Casimir bounds for Fe₃Mn₃ as a ring of 5 with one edge capped

Sites 1, 2, 4 are Fe³⁺ (s = 5/2); sites 3, 5, 6 are Mn²⁺ (s = 5/2). H = Σ J Sᵢ·Sⱼ over 7 bonds (model values, cm⁻¹):
J = 20 on 1–2
J = 4 on 1–5, 1–6, 2–3, 2–6, 3–4, 4–5
Bound E₀, the lowest of its 46,656 energies, by splitting H into solvable pieces.

Bounds are rounded outwards (lower ones down, upper ones up). Gaps, the slack and its shares come from the printed numbers.

If H is a sum of pieces, E₀ is at least the sum of their lowest eigenvalues. S(A) sums the spins on the sites A, so S(A)² = Σ s(s+1) + 2Σ Sᵢ·Sⱼ. Two such spins of sizes a and b, coupled to c (written a ⊗ b → c), have S(A)·S(B) = [c(c+1) − a(a+1) − b(b+1)]/2. Images are under (1 2)(3 5).

Minimizing each bond, E₀ ≥ −20×(5/2)×(5/2 + 1) − 6×4×(5/2)×(5/2 + 1) = −385. That would need S₁·S(2,5,6) = −3×8.75 = −26.25, below its minimum −21.25.

A star is a site with some of its neighbours. A linear program shares the couplings among stars:
  4 S₁·S(2,5,6) ≥ −4×(5/2)×(15/2 + 1) = −85; likewise S₂·S(1,3,6)
  4 S₄·S(3,5) ≥ −4×(5/2)×(5 + 1) = −60
  12 S₁·S₂ ≥ −12×(5/2)×(5/2 + 1) = −105
Pairs in several pieces get their full J: 12 + 2×4 = 20 on 1–2 (and pairs equivalent by symmetry). So E₀ ≥ −2×85 − 60 − 105 = −335. No weights do better: ⟨Sᵢ·Sⱼ⟩ = −8.75 on 1–2; −6.25 on 1–5, 1–6, 2–3, 2–6; −7.5 on 3–4, 4–5 obeys all such inequalities at this energy. But it makes S(1,2,6)² = 26.25 + 2×(−8.75 − 2×6.25) = −16.25, below its minimum 0.75.

Adding triangles:
  4 S₁·S(2,5) ≥ −4×(5/2)×(5 + 1) = −60; likewise S₂·S(1,3)
  2 S(1,2,6)² ≥ 2×(1/2)×(3/2) = 1.5
  4 S₄·S(3,5) ≥ −4×(5/2)×(5 + 1) = −60
  8 S₁·S₂ ≥ −8×(5/2)×(5/2 + 1) = −70
Pairs in several pieces get their full J: 8 + 3×4 = 20 on 1–2 (and pairs equivalent by symmetry). Subtract the squares' s(s+1) terms, 6×8.75 = 52.5. So E₀ ≥ −2×60 + 1.5 − 60 − 70 − 52.5 = −301.

S(A)², S(B)² and S(A)·S(B) commute, so mixed pieces are solvable too, bonded or not:
  1.5 S(3,5)·S(1,2,4) + 0.5 S(3,5)² + S(1,2,4)² is least at 5 ⊗ 9/2 → 1/2: 1.5×(−27) + 0.5×30 + 24.75 = −0.75
  2 S₁·S(2,5) + 0.5 S(2,5)² is least at 5/2 ⊗ 5 → 5/2: 2×(−15) + 0.5×30 = −15 [2 images]
  −2 S₁·S(3,4) + 1.25 S(3,4)² is least at 5/2 ⊗ 2 → 9/2: −2×5 + 1.25×6 = −2.5 [2 images]
  −0.5 S₃·S(1,5) + 0.25 S(1,5)² is least at 5/2 ⊗ 2 → 9/2: −0.5×5 + 0.25×6 = −1 [2 images]
  4 S₆·S(1,2) + 7 S(1,2)² is least at 5/2 ⊗ 1 → 3/2: 4×(−3.5) + 7×2 = 0
Pairs in several pieces get their full J: 14 + 3×2 = 20 on 1–2; 1.5 + 1 − 0.5 − 2 = 0 on 1–3; 2 − 2 = 0 on 1–4; 2 + 1.5 + 0.5 = 4 on 1–5; 2.5 + 1.5 = 4 on 3–4; 1 − 2×0.5 = 0 on 3–5 (and pairs equivalent by symmetry). Subtract the squares' s(s+1) terms, 26×8.75 = 227.5. So E₀ ≥ −0.75 − 2×15 − 2×2.5 − 2×1 − 227.5 = −265.25.

Any state's mean energy bounds E₀ from above. A collinear state with 2, 4 down frustrates 1–5, 1–6 and gives −125 − 4×25 + 2×25 = −175. In a coupled state Sᵢ acts as gᵢS(A) (projection theorem), with g = 1 at first. Joining A to B adds the energy K times the product S(A)·S(B), where K = Σ J gᵢgⱼ over the bonds between them:
  Align S(3,5) to 5: g = 1/2.
  S(3,5) with S₄, 5 ⊗ 5/2 → 5/2: product (8.75 − 30 − 8.75)/2 = −15, K = 2×4×(1/2) = 4, energy −60; g scales by (30 − 15)/8.75 = 12/7 and −5/7.
  S₁ with S₂, 5/2 ⊗ 5/2 → 1: product (2 − 8.75 − 8.75)/2 = −7.75, K = 20, energy −155; g scales by 1/2 and 1/2.
  S(3,4,5) with S₆, 5/2 ⊗ 5/2 → 5: product (30 − 8.75 − 8.75)/2 = 6.25, K = 0, energy 0; g scales by 1/2 and 1/2.
  S(1,2) with S(3,4,5,6), 1 ⊗ 5 → 4: product (20 − 2 − 30)/2 = −6, K = 2×4×(3/7)×(1/2) + 2×4×(1/2)×(1/2) = 26/7, energy −156/7.
So E₀ ≤ −60 − 155 − 156/7 = −1661/7, with S = 4.

method | certified E₀ | relative gap to −251.08
7 bonds | ≥ −385.00 | 53%
+ 12 stars | ≥ −335.00 | 33%
+ 1 triangle | ≥ −301.00 | 20%
8 pieces as above | ≥ −265.25 | 5.6%
best mixed pieces found (<0.1 s) | ≥ −264.92 | 5.5%
SDP, ⟨O†O⟩ ≥ 0 for O linear in the spins (9 moments, <0.1 s) | ≥ −283.88 | 13%
SDP, O quadratic (75 moments, <0.1 s) | ≥ −253.74 | 1.1%
collinear | ≤ −175.00 | 30%
coupled | ≤ −237.28 | 5.5%
diagonalization (blocks ≤ 609, 0.5 s) | −251.09 to −251.08 | 0

Uncertified ⟨Sᵢ·Sⱼ⟩, averaged over images, in the ground state (coupled state in brackets): −7.75 (−7.75) on 1–2, −5.10 (−1.29) on 1–5, −1.02 (−1.50) on 1–6, −5.89 (−7.50) on 3–4. The last split's slack, −251.08 + 265.25 = 14.17, divides among its pieces by how far their means in that state (from unrounded correlations) exceed their minima:
piece | mean | minimum | share with images
4 S₆·S(1,2) + 7 S(1,2)² | 5.9 | 0 | 42%
−2 S₁·S(3,4) + 1.25 S(3,4)² | −0.9 | −2.5 | 23%
2 S₁·S(2,5) + 0.5 S(2,5)² | −13.8 | −15 | 17%
−0.5 S₃·S(1,5) + 0.25 S(1,5)² | −0.001 | −1 | 14%
1.5 S(3,5)·S(1,2,4) + 0.5 S(3,5)² + S(1,2,4)² | −0.002 | −0.75 | 5%
Rounding makes the shares total 101%.

Diagonalization finds S = 3 for the ground state, not the coupled state's 4. It puts other total spins, led by 4, above −250.96, so at least 0.12 cm⁻¹ higher.